A particle in a polyomino of 15 squares

· A B · · · · ·
· C D E F · · ·
G H I J K L M N
· · · · O · · ·

A to O are unit squares. Bound the lowest eigenvalue λ of the continuum −∇² in the lettered region, with ψ = 0 on its walls. Then bound the probabilities of some well-occupied squares.

Bounds, including those on probabilities, are rounded outwards (lower ones down, upper ones up). Gaps and the probabilities' ranges come from the printed bounds.

Enlarging the region lowers λ, so the enclosing 8×4 box gives λ ≥ π²(1/64 + 1/16) ≥ 0.7710. Rounding it into a disc of the same area 15 also lowers it (Faber–Krahn), so λ ≥ 2.4048²π/15 ≥ 1.211. Along a wall-to-wall chord of length ℓ, the kinetic energy is at least π²/ℓ² per unit probability. Summed over the axis-parallel chords through a point, 1/ℓ² is 1/64 + 1/9 = 73/576 in H, I and K; 1/16 + 1/9 = 25/144 in C, D and F; 1/64 + 1/4 = 17/64 in J; 1/16 + 1/4 = 5/16 in E; 1/9 + 1/4 = 13/36 in A and B; 1/64 + 1 = 65/64 in G, L, M and N; and no less in O. So λ ≥ 73π²/576 ≥ 1.250.

The inscribed 4×2 rectangle CDEFHIJK gives λ ≤ 5π²/16 ≤ 3.085. A better trial state mixes the normalized ground states of two rectangles, each extended by zero: u₁ on CDEFHIJK (4×2, level 3.085) and u₂ on ABCDHI (2×3, level 3.565). Where they overlap, (∫uᵢuⱼ, ∫∇uᵢ·∇uⱼ) is (0.486, 0.834) for u₁u₂. These are rounded to the safe side, and ψ = 5u₁ + 3u₂ has ∫ψ² ≥ 48.58 and ∫|∇ψ|² ≤ 134.23, so λ ≤ 2.764.

Hersch's method gives each shared edge its own number p, and adds p∫ψ² over that edge to the energy on one side and −p∫ψ² on the other, which changes nothing in total. Each square then separates into intervals with these Robin coefficients at their ends (∞ at walls), and λ is at least the lowest square's level. The table gives each interval's two coefficients and its ground state, with rounded constants and coordinates measured within the square, and adds up the exact levels, each rounded down.

square | x ends: ground state | y ends: ground state | level ≥
A | (∞, −0.47): sin(1.20x) | (−0.67, ∞): sin(0.963(1−y)) | 1.431 + 0.927 = 2.358
B | (0.47, ∞): sin(1.82(1−x)) | (−1.3, ∞): sinh(0.978(1−y)) | 3.323 − 0.956 = 2.367
C | (∞, −0.43): sin(1.24x) | (0.26, 0.67): cos(0.912y − 0.28) | 1.527 + 0.831 = 2.358
D | (0.43, 0.68): cos(1.00x − 0.41) | (0.37, 1.3): cos(1.15y − 0.31) | 1.003 + 1.333 = 2.336
E | (−0.68, 0.77): sinh(0.649(1−x) + 1.2) | (0.15, ∞): sin(1.66(1−y)) | −0.422 + 2.758 = 2.336
F | (−0.77, ∞): sin(0.812(1−x)) | (−0.36, ∞): sin(1.30(1−y)) | 0.659 + 1.692 = 2.351
G | (∞, −2.76): sinh(2.74x) | (∞, ∞): sin(πy) | −7.491 + 9.869 = 2.378
H | (2.76, −0.53): sin(0.659x + 0.23) | (∞, −0.26): sin(1.39y) | 0.434 + 1.918 = 2.352
I | (0.53, 0.2): cos(0.816x − 0.58) | (∞, −0.37): sin(1.29y) | 0.666 + 1.668 = 2.334
J | (−0.2, 0.51): cos(0.434x + 0.43) | (∞, −0.15): sin(1.47y) | 0.188 + 2.158 = 2.346
K | (−0.51, 2.74): sin(0.686(1−x) + 0.25) | (2.76, 0.36): sin(1.37y + 0.46) | 0.470 + 1.871 = 2.341
L | (−2.74, 2.74): exp(−2.74x) | (∞, ∞): sin(πy) | −7.508 + 9.869 = 2.361
M | (−2.74, 2.76): sinh(2.74(1−x) + 2.8) | (∞, ∞): sin(πy) | −7.508 + 9.869 = 2.361
N | (−2.76, ∞): sinh(2.74(1−x)) | (∞, ∞): sin(πy) | −7.491 + 9.869 = 2.378
O | (∞, ∞): sin(πx) | (∞, −2.76): sinh(2.74y) | 9.869 − 7.491 = 2.378

Hence λ ≥ 2.334, set by I. Subdividing tightens this. Each row below uses the optimal p on its grid for the lower bound, and Rayleigh–Ritz with piecewise biquadratic functions for the upper one. Graded parts grow as 1:3:5:… from both ends.

parts per side | numbers p | functions | lower | upper | gap/upper | time
1 | 18 | 37 | 2.344 | 2.518 | 6.9% | 9 ms
2 equal | 96 | 193 | 2.406 | 2.495 | 3.6% | 20 ms
4 equal | 432 | 865 | 2.446 | 2.488 | 1.7% | 50 ms
8 equal | 1824 | 3649 | 2.466 | 2.485 | 0.76% | 0.2 s
8 graded | 1824 | 3649 | 2.4738 | 2.4832 | 0.38% | 0.2 s
16 graded | 7488 | 14977 | 2.4802 | 2.4829 | 0.11% | 0.9 s

The certificate's 2.334 closes 88% of the gap between the chords' 1.250 and the upper bound 2.4829.

Add a potential ±v where the ground state has probability P. As a trial state it gives λ(±v) ≤ λ ± vP, so with λ ≤ 2.4829, Hersch's lower bounds on λ(+v) and λ(−v) confine P.

place | v | λ(+v) ≥ | λ(−v) ≥ | proved range of P | best trial state
D | 0.5 | 2.6238 | 2.3196 | 28.1% to 32.7% | 30.4%
I | 0.5 | 2.5551 | 2.3940 | 14.4% to 17.8% | 16.1%
C | 0.5 | 2.5371 | 2.4106 | 10.8% to 14.5% | 12.6%
E | 0.5 | 2.5345 | 2.4135 | 10.3% to 13.9% | 12.0%